Is there a bond in the 12nδ state of NeH¹⁰⁺?

An electron in ℝ³ has H = −½Δ − 10/r_A − 1/r_B in atomic units, with A and B fixed R apart. In ξ = (r_A+r_B)/R and η = (r_B−r_A)/R, the level that becomes 12n in the united atom, 12nδ, has axial angular momentum m = 2, one node in ξ and 8 nodes in η. With its energy E(R), does W = E + 10/R have a well, or dip under its limit at infinite R?

Bounds are rounded outwards (lower ones down, upper ones up), with distances after "good to" rounded up. The percentage and the limit on t come from the printed numbers, and are rounded down.

The levels 4dδ, 5fδ, … differ only in η nodes and never cross. At large R the first 8 go to A's n = 4 to 11, so 12nδ ends at −25/72 on A, with n = 12 and parabolic numbers n₁ = 1, n₂ = 8. There W ≈ −25/72 + 9/R − 63/(5R²) − 2718/(25R³) (uncertified), which repels at long range through the charges 1 and 9 of the fragments.

With E = −2p²/R², 2r_Ar_B(H−E) is the sum of X = −∂(ξ²−1)∂ + 4/(ξ²−1) + p²(ξ²−1) − 11Rξ on ξ > 1 and Y = −∂(1−η²)∂ + 4/(1−η²) + p²(1−η²) − 9Rη on |η| < 1. X's second eigenvalue α and Y's ninth β grow with p and cancel at the level, so 12nδ lies above a trial energy exactly when α + β > 0 there. On Laguerre and Legendre series, X and Y are diagonal plus a sum of squares. Dropping the squares beyond a cut gives exact floors under α and β, and zeroing the coefficients beyond it gives ceilings. At R = 26, cuts at N Laguerre and L Legendre terms give:
N | L | W ≥ | W ≤ | above −25/72?
3 | 12 | −0.594 | 0.088 | undecided
3 | 14 | −0.422 | 0.048 | undecided
3 | 16 | −0.251 | 0.019 | yes
4 | 18 | −0.102 | −0.009 | yes
4 | 20 | −0.044 | −0.019 | yes
5 | 23 | −0.025 | −0.023 | yes

By the virial theorem the product RE falls as R grows, with slope −⟨−½Δ⟩. So a floor under E at R keeps W ≥ −25/72 inwards as far as (RE + 10)/(−25/72). From R = 100:
E(100) ≥ −0.359, so RW ≥ 100×(−0.359) + 10 = −25.9, good to 75.
E(75) ≥ −0.364, so RW ≥ 75×(−0.364) + 10 = −17.3, good to 50.
E(50) ≥ −0.374, so RW ≥ 50×(−0.374) + 10 = −8.7, good to 26.
E(26) ≥ −0.409, so RW ≥ 26×(−0.409) + 10 = −0.634, good to 2.
E(2) ≥ −0.421, so RW ≥ 2×(−0.421) + 10 = 9.158, which isn't negative.
These 5 steps (0.1 s) prove W ≥ −25/72 for all R ≤ 100. They exclude neither a well above −25/72 nor one beyond 100. The 9/R alone would allow steps of 9/(25/72) ≈ 25.9; the first is 25, and the shortest but the last 24.

At R = 26, E ≤ −0.4086 lies at least 0.0613 under −25/72, which is at least 15.9% of the repulsion 10/26. Multiplying both charges by t and dividing R by t multiplies E by t² and the repulsion by t³, so 12nδ would dip under its limit for t < 0.159.